Ising model on the square-hexagon-dodecagon lattice, with J₁, J₁′, J₂, J₄, J₅ and J₆

The infinite square-hexagon-dodecagon lattice has sites (1,−4), (3,−4), (4,−3), (4,−1), (−4,1), (3,1), (4,2), (−4,3), (1,3), (−3,4), (−1,4), (2,4), repeated with periods (5,5) and (−5,10), with metric R² = x² + xy + y². Each site has a spin σ = ±1, and H = Σ J σᵢσⱼ, counting each pair once, with couplings labelled by symmetry class.

class | R² | example | pairs per site
1 | 3 | (3,1) to (4,2) | 1/2
1′ | 3 | (4,−1) to (3,1) | 1/2
2 | 4 | (3,1) to (1,3) | 1/2
4 | 9 | (3,1) to (6,1) | 1
5 | 12 | (7,−1) to (3,1) | 1/2
6 | 13 | (4,−1) to (1,3) | 1

Bound the ground-state energy per site, E₀, for (J₁, J₁′, J₂, J₄, J₅, J₆) = (−8, −5, 8, 8, 8, 1), (20, 22, −17, 10, −9, 3), (12, 4, 4, 12, −11, −2) and (10, 8, −1, 11, 11, 5).

With spatial averages C = ⟨σᵢσⱼ⟩, the energy per site is E = (1/2)J₁C₁ + (1/2)J₁′C₁′ + (1/2)J₂C₂ + J₄C₄ + (1/2)J₅C₅ + J₆C₆. An inequality that holds in every state of a small cluster can be averaged over all the cluster's symmetry images. That makes it a linear constraint on these moments in any configuration, periodic or not. Below, a, b, c, … are the values on a cluster's sites, in order, and brackets give the classes of their pairs. Each step adds a constraint that the last optimum violates, and minimizes E again. The steps were picked from a wider search, with the final certificate known.

For (−8, −5, 8, 8, 8, 1), E = −4C₁ − (5/2)C₁′ + 4C₂ + 8C₄ + 4C₅ + C₆. Term by term, E ≥ −47/2 at the moments (C₁, C₁′, C₂, C₄, C₅, C₆) = (1, 1, −1, −1, −1, −1).
On the triangle a (4,−1), b (3,1), c (4,2) [bc in class 1; ab in 1′; ac in 4], ⟨(a−b+c)²⟩ = 3 − 2C₁ − 2C₁′ + 2C₄ ≥ 1, as the sum is odd, so L₁ = 1 − C₁ − C₁′ + C₄ ≥ 0. It was −2 at the last optimum; now linear programming gives E ≥ −37/2 at (1, −1, −1, −1, −1, −1).
On the right triangle a (4,−1), b (3,1), c (6,1) [ab in 1′; bc in 4; ac in 5], (a+b+c)² ≥ 1 gives L₂ = 1 + C₁′ + C₄ + C₅ ≥ 0. It was −2; now E ≥ −31/2 at (−1, 1, −1, −1, −1, −1).
On (7,−1), (3,1), (4,2) [bc in 1; ac in 4; ab in 5], (a+b+c)² ≥ 1 gives L₃ = 1 + C₁ + C₄ + C₅ ≥ 0. It was −2; now E ≥ −83/6 at (1/3, 1/3, −1, −1/3, −1, −1).
On (4,−1), (3,1), (1,3) [ab in 1′; bc in 2; ac in 6], (a+b+c)² ≥ 1 gives L₄ = 1 + C₁′ + C₂ + C₆ ≥ 0. It was −2/3; now E ≥ −79/6 at (1/3, 1/3, −1, −1/3, −1, −1/3).
The certificate is E + 79/6 = (31/6)L₁ + (5/3)L₂ + (7/6)L₃ + L₄ + 3(1 + C₂) + (7/6)(1 + C₅), in which no term is negative. From above, a search of periodic cells suggests σ = −1 only where 5x + y ≡ 1, 4, 8, 13, 17, 22, 26, 29 mod 30 (24-site cell). Per cell 4 of 12, 4 of 12, 12 of 12, 16 of 24, 12 of 12 and 16 of 24 pairs are antiparallel, which matches the optimum, so E₀ = −79/6.
Relative to the ordering energy (a uniformly random configuration’s energy minus this one’s), 79/6, the gap went 78%, 41%, 18%, 5.1%, 0, and dropping one constraint reopens it to 78% (L₁), 25% (L₂), 18% (L₃) or 5.1% (L₄). For general couplings the multipliers are (2J₄ + 2J₆ − J₁ − J₁′)/6 on L₁, (2J₁′ + 2J₄ − J₁ − 4J₆)/6 on L₂, (2J₁ − J₁′ + 2J₄ + 2J₆)/6 on L₃, J₆ on L₄, (J₂ − 2J₆)/2 on (1 + C₂) and (3J₅ + 2J₆ − J₁ − J₁′ − 4J₄)/6 on (1 + C₅). Varying J₄ alone, the proof holds for 9/2 ≤ J₄ ≤ 39/4.

For (20, 22, −17, 10, −9, 3), E = 10C₁ + 11C₁′ − (17/2)C₂ + 10C₄ − (9/2)C₅ + 3C₆. With L₁ to L₄, E ≥ −47 at (−1, −1, 1, −1, 1, −1).
On the sites of L₁, (a+b+c)² ≥ 1 gives L₅ = 1 + C₁ + C₁′ + C₄ ≥ 0. It was −2; now E ≥ −27 at (−1, −1, 1, 1, 1, −1).
On the sites of L₂, (a+b−c)² ≥ 1 gives L₆ = 1 + C₁′ − C₄ − C₅ ≥ 0. It was −2, but (1, −1, 1, −1, 1, −1) still reaches −27.
On the sites of L₃, (a−b+c)² ≥ 1 gives L₇ = 1 − C₁ + C₄ − C₅ ≥ 0. It was −2; now E ≥ −79/3 at (−1/3, −1/3, 1, −1/3, 1, −1).
On the sites of L₄, (a−b+c)² ≥ 1 gives L₈ = 1 − C₁′ − C₂ + C₆ ≥ 0. It was −2/3; now E ≥ −73/3 at (−1/3, −1/3, 1, −1/3, 1, −1/3).
The certificate is E + 73/3 = (34/3)L₅ + (8/3)L₆ + (4/3)L₇ + 3L₈ + (11/2)(1 − C₂) + (1/2)(1 − C₅). Take σ = −1 only where x + y ≡ 0 mod 2 (24-site cell). Per cell 8 of 12, 8 of 12, 0 of 12, 16 of 24, 0 of 12 and 16 of 24 pairs are antiparallel, which matches the optimum, so E₀ = −73/3.
Relative to the ordering energy, 73/3, the gap went 93%, 11%, 11%, 8.2%, 0, and dropping one constraint reopens it to 93% (L₅), 11% (L₆), 11% (L₇) or 8.2% (L₈). The simpler choice of σ = −1 only at (4,−3), (4,−1), (6,1), (8,1), (4,2), (2,4), with periods (5,5), (−5,10) (12-site cell) has moments (−1, 1/3, 1, −1/3, 1/3, 1/3), so the certificate's nonzero terms are L₆ = 4/3, L₇ = 4/3 and 1 − C₅ = 2/3, and it lies (8/3)·(4/3) + (4/3)·(4/3) + (1/2)·(2/3) = 17/3 above the lower bound.

For (12, 4, 4, 12, −11, −2), E = 6C₁ + 2C₁′ + 2C₂ + 12C₄ − (11/2)C₅ − 2C₆. With L₁ to L₈, E ≥ −51/2 at (−1, 1, −1, −1, 1, 1).
On the sites of L₂, (b+c−a)² ≥ 1 gives L₉ = 1 − C₁′ + C₄ − C₅ ≥ 0. It was −2; now E ≥ −97/6 at (−1/3, −1/3, −1, −1/3, 1, 1).
On the sites of L₄, (b+c−a)² ≥ 1 gives L₁₀ = 1 − C₁′ + C₂ − C₆ ≥ 0. It was −2/3; now E ≥ −89/6 at (−1/3, −1/3, −1, −1/3, 1, 1/3).
The certificate is E + 89/6 = (22/3)L₅ + (4/3)L₇ + (10/3)L₉ + 2L₁₀ + (5/6)(1 − C₅). Take σ = −1 only where x − y ≡ 1, 2 mod 6 (24-site cell). Per cell 8 of 12, 8 of 12, 12 of 12, 16 of 24, 0 of 12 and 8 of 24 pairs are antiparallel, which matches the optimum, so E₀ = −89/6.
Relative to the ordering energy, 89/6, the gap went 72%, 9.0%, 0, and dropping one constraint reopens it to 99% (L₅), 18% (L₇), 45% (L₉) or 9.0% (L₁₀). For general couplings the multipliers are (J₁ + J₁′ + 2J₄ − 2J₆)/6 on L₅, (J₁′ + 2J₄ − 2J₁ − 2J₆)/6 on L₇, (J₁ − 2J₁′ + 2J₄ + 4J₆)/6 on L₉, −J₆ on L₁₀, (J₂ + 2J₆)/2 on (1 + C₂) and (J₁ + J₁′ − 4J₄ − 3J₅ − 2J₆)/6 on (1 − C₅). Varying J₅ alone, the proof holds for J₅ ≤ −28/3.

For (10, 8, −1, 11, 11, 5), E = 5C₁ + 4C₁′ − (1/2)C₂ + 11C₄ + (11/2)C₅ + 5C₆. With L₁ to L₁₀, E ≥ −16 at (0, 0, 0, −1, 0, −1).
On (6,−2), (3,1), (6,1) [all pairs in class 4], (a+b+c)² ≥ 1 gives L₁₁ = 1 + 3C₄ ≥ 0. It was −2; now E ≥ −41/3 at (−1/3, −1/3, 1/3, −1/3, −1/3, −1).
On a (4,−1), b (7,−1), c (3,1), d (6,1), e (4,2) [bd, ce in 1; ac, de in 1′; ab, ae, be, cd in 4; ad, bc in 5], ⟨(a+b+c+d+e)²⟩ = 5 + 4C₁ + 4C₁′ + 8C₄ + 4C₅ ≥ 1, so L₁₂ = 1 + C₁ + C₁′ + 2C₄ + C₅ ≥ 0. It was −2/3; now E ≥ −11 at (1/3, 1/3, −1/3, −1/3, −1, −1).
On a (2,4), b (1,3), c (4,−1), d (6,1) [ab in 1; cd in 5; bc, da in 6], one of a = b, b ≠ c, c ≠ d, d ≠ a must fail. Their failure rates obey (1 − C₁)/2 + 2(1 + C₆)/2 + (1 + C₅)/2 ≥ 1, or L₁₃ = 2 − C₁ + C₅ + 2C₆ ≥ 0. It was −4/3; now E ≥ −32/3 at (−1/3, 1/3, −1/3, −1/3, −1/3, −1).
The certificate is E + 32/3 = (3/4)L₃ + (1/2)L₈ + (5/12)L₁₁ + (9/2)L₁₂ + (1/4)L₁₃ + 4(1 + C₆). Take σ = −1 only at (2,−6), (7,−6), (1,−4), (3,−4), (6,−4), (−4,−2), (−6,−1), (−4,1), (3,1), (6,1), (4,2), (−4,3), (1,3), (−6,4), (−2,6), (8,6), (−1,7), (1,8), with periods (15,0), (0,15) (36-site cell). Per cell 12 of 18, 6 of 18, 12 of 18, 24 of 36, 12 of 18 and 36 of 36 pairs are antiparallel, which matches the optimum, so E₀ = −32/3.
Relative to the ordering energy, 32/3, the gap went 50%, 28%, 3.1%, 0, and dropping one constraint reopens it to 4.7% (L₃), 6.3% (L₈), 3.1% (L₁₁), 28% (L₁₂) or 3.1% (L₁₃). As C₁ = −1/3 + (1/2)L₃ − (1/6)L₁₁ − (1/2)L₁₃ + (1 + C₆), any configuration within ε of E₀ has −1/3 − 2ε ≤ C₁ ≤ −1/3 + (2/3)ε.

The searches whose results were kept took under 0.01 s, with candidate clusters and inequalities already listed.